Bounds on the charge gap of a C₁₀H₁₀ hydrocarbon with one pentagon in the Pariser–Parr–Pople model

The molecule is C₁₀H₁₀, with the SMILES C=CC1=CC(=C)C=C1C=C. Its 10 carbons, numbered in that order, have one π orbital each, and the 10 bonds are 1–2–3–4–5–6, 7–8–9–10, 3–8 and 5–7. The Hamiltonian is H = −t Σ hᵢⱼ + U Σ nᵢ↑nᵢ↓ + Σ Vᵢⱼ(nᵢ − 1)(nⱼ − 1), where hᵢⱼ = Σσ (c†ᵢσ cⱼσ + h.c.) hops along a bond. Here t = 2.4 eV and U = 8 eV. The geometry is idealized as flat, with bonds of 1.4 Å, regular rings, radial bonds from the rings and 120° angles in the chains; 1–2–3–8 and 3–8–9–10 are trans. The last sum has each pair of atoms once. At r Å apart, Vᵢⱼ is the screened form U/(2√(1 + 0.6117r²)) rounded to 0.01 eV, which at the shortest distances gives 2.70 eV at 1.40 Å, 1.97 eV at 2.265 Å and 1.87 eV at 2.42 Å.

E(N) is the lowest energy of this finite lattice model with N π electrons and any spin. We bound Δ = E(11) + E(9) − 2E(10), the model's ionization energy less its electron affinity.

Bounds are rounded outwards (lower ones down, upper ones up). Differences and percentages come from the printed numbers.

The Hückel levels are −5.5703, −3.4854, −3.2536, −1.3810, −1.1454, 0.5317, 1.7703, 2.9304, 4.5745 and 5.0287 eV, so 10 free electrons close a shell below a gap of 1.6771 eV. Atom by atom, the frontier orbitals are (0.34, 0.16, −0.26, −0.54, 0, 0, 0.54, 0.26, −0.16, −0.34) at −1.1454 eV and (0.25, −0.05, −0.23, 0.34, 0.16, −0.71, 0.34, −0.23, −0.05, 0.25) at 0.5317 eV. The interaction alone is least for occupations such as 1111111110, 1111111111 and 2111111111, with 9, 10 and 11 electrons.

energy | N = 9 | N = 10 | N = 11 | second difference
free electrons | −28.5260 | −29.6714 | −29.1397 | 1.6771
least interaction energy | 0 | 0 | 8 | 8
best determinant found (upper bounds) | −18.230 | −16.314 | −11.017 | 3.381
Lanczos vector (upper bounds) | −20.147 | −18.565 | −12.925 | 4.058

The Lanczos vectors have spins 1/2, 0 and 1/2. To prove Δ > 0, lower bounds on E(9) and E(11) must add up to more than 2×(−18.565) = −37.130 eV. For each N we minimize ⟨H⟩ over moments for which ⟨A†B⟩ is a positive semidefinite matrix and ⟨A†(Σnᵢ − N)⟩ = 0, averaging over the symmetry (1↔10, 2↔9, 3↔8, 4↔7), and verify the dual solution in interval arithmetic. For N = 9 and 11 every multiplet has a member with total Sᶻ = ½, so that is fixed too. Rung 0 draws A and B from 1, cᵢσ, nᵢ, nᵢ↑nᵢ↓, cᵢ↑cᵢ↓ and the spins Sᵢ, and each later rung adds a family, all together with adjoints, spin-rotated images and i ↔ j.

rung | added | most moments | seconds | E(9) ≥ | E(10) ≥ | E(11) ≥ | Δ ≥ | Δ ≤
0 | – | 331 | 0.6 | −28.976 | −29.423 | −21.627 | −13.473 | 25.774
1 | nᵢ↓cᵢ↑ on the 10 atoms | 473 | 0.9 | −22.830 | −20.811 | −15.104 | −0.804 | 8.550
2 | c†ᵢσ cⱼσ′ and cᵢσ cⱼσ′ on the 10 bonds | 1235 | 7.3 | −21.865 | −20.002 | −14.143 | 1.122 | 6.932
3 | Sᶻᵢcⱼ↑ + S⁻ᵢcⱼ↓ on the 10 bonds | 1691 | 14 | −21.145 | −19.245 | −13.582 | 2.403 | 5.418
4 | nᵢcⱼ↑ on the 10 bonds | 2428 | 42 | −20.987 | −19.116 | −13.437 | 2.706 | 5.160
5 | c†ⱼ↓cᵢ↑cᵢ↓ on the 10 bonds | 3408 | 66 | −20.819 | −19.004 | −13.315 | 2.996 | 4.936

Rung 2 is the first to prove Δ > 0. By the last, 10 electrons are favoured over both 9 and 11 for every chemical potential between −18.565 + 20.819 = 2.254 and −13.315 + 18.565 = 5.250 eV. From rung 3 on, the interaction provably widens the free gap of 1.6771 eV. The last brackets on the three energies are 0.672, 0.439 and 0.390 eV wide, which makes that on Δ 1.940 eV wide, or 48% of the trial states' |Δ|.

Rung 4 gives these bounds when it is told less about the sector.

rung 4 with | E(9) ≥ | E(10) ≥ | E(11) ≥ | Δ ≥ | Δ ≤
no condition on Sᶻ | −21.106 | −19.116 | −13.577 | 2.447 | 5.160
only ⟨Σnᵢ⟩ = N | −21.107 | −19.116 | −13.577 | 2.446 | 5.160

These are some of the last rung's uncertified moments, with the symmetry-averaged trial states' in brackets.

moment | N = 9 | N = 10 | N = 11
⟨n₁⟩ | 0.889 (0.898) | 1.001 (1.001) | 1.102 (1.094)
⟨n₂⟩ | 0.935 (0.961) | 0.996 (0.996) | 1.031 (1.014)
⟨n₃⟩ | 0.911 (0.906) | 1.010 (1.007) | 1.125 (1.139)
⟨n₄⟩ | 0.872 (0.837) | 1.022 (1.040) | 1.139 (1.145)
⟨n₅⟩ | 0.943 (0.972) | 0.985 (0.980) | 1.098 (1.111)
⟨n₆⟩ | 0.843 (0.825) | 0.958 (0.932) | 1.111 (1.108)
Σ⟨nᵢ↑nᵢ↓⟩ | 1.085 (1.187) | 1.458 (1.538) | 2.117 (2.187)

For the plain Hubbard model on the same graph, in units of t, rung 4 gives:

model | E(9) | E(10) | E(11) | Δ ≥ | trial Δ | Δ ≤
Hubbard, U = 1t | [−10.154, −10.078] | [−10.101, −10.052] | [−9.411, −9.370] | 0.539 | 0.656 | 0.754
Hubbard, U = 2t | [−8.858, −8.645] | [−8.332, −8.178] | [−7.079, −6.957] | 0.419 | 0.754 | 1.062
Hubbard, U = 4t | [−7.142, −6.692] | [−5.904, −5.593] | [−3.287, −2.994] | 0.757 | 1.500 | 2.122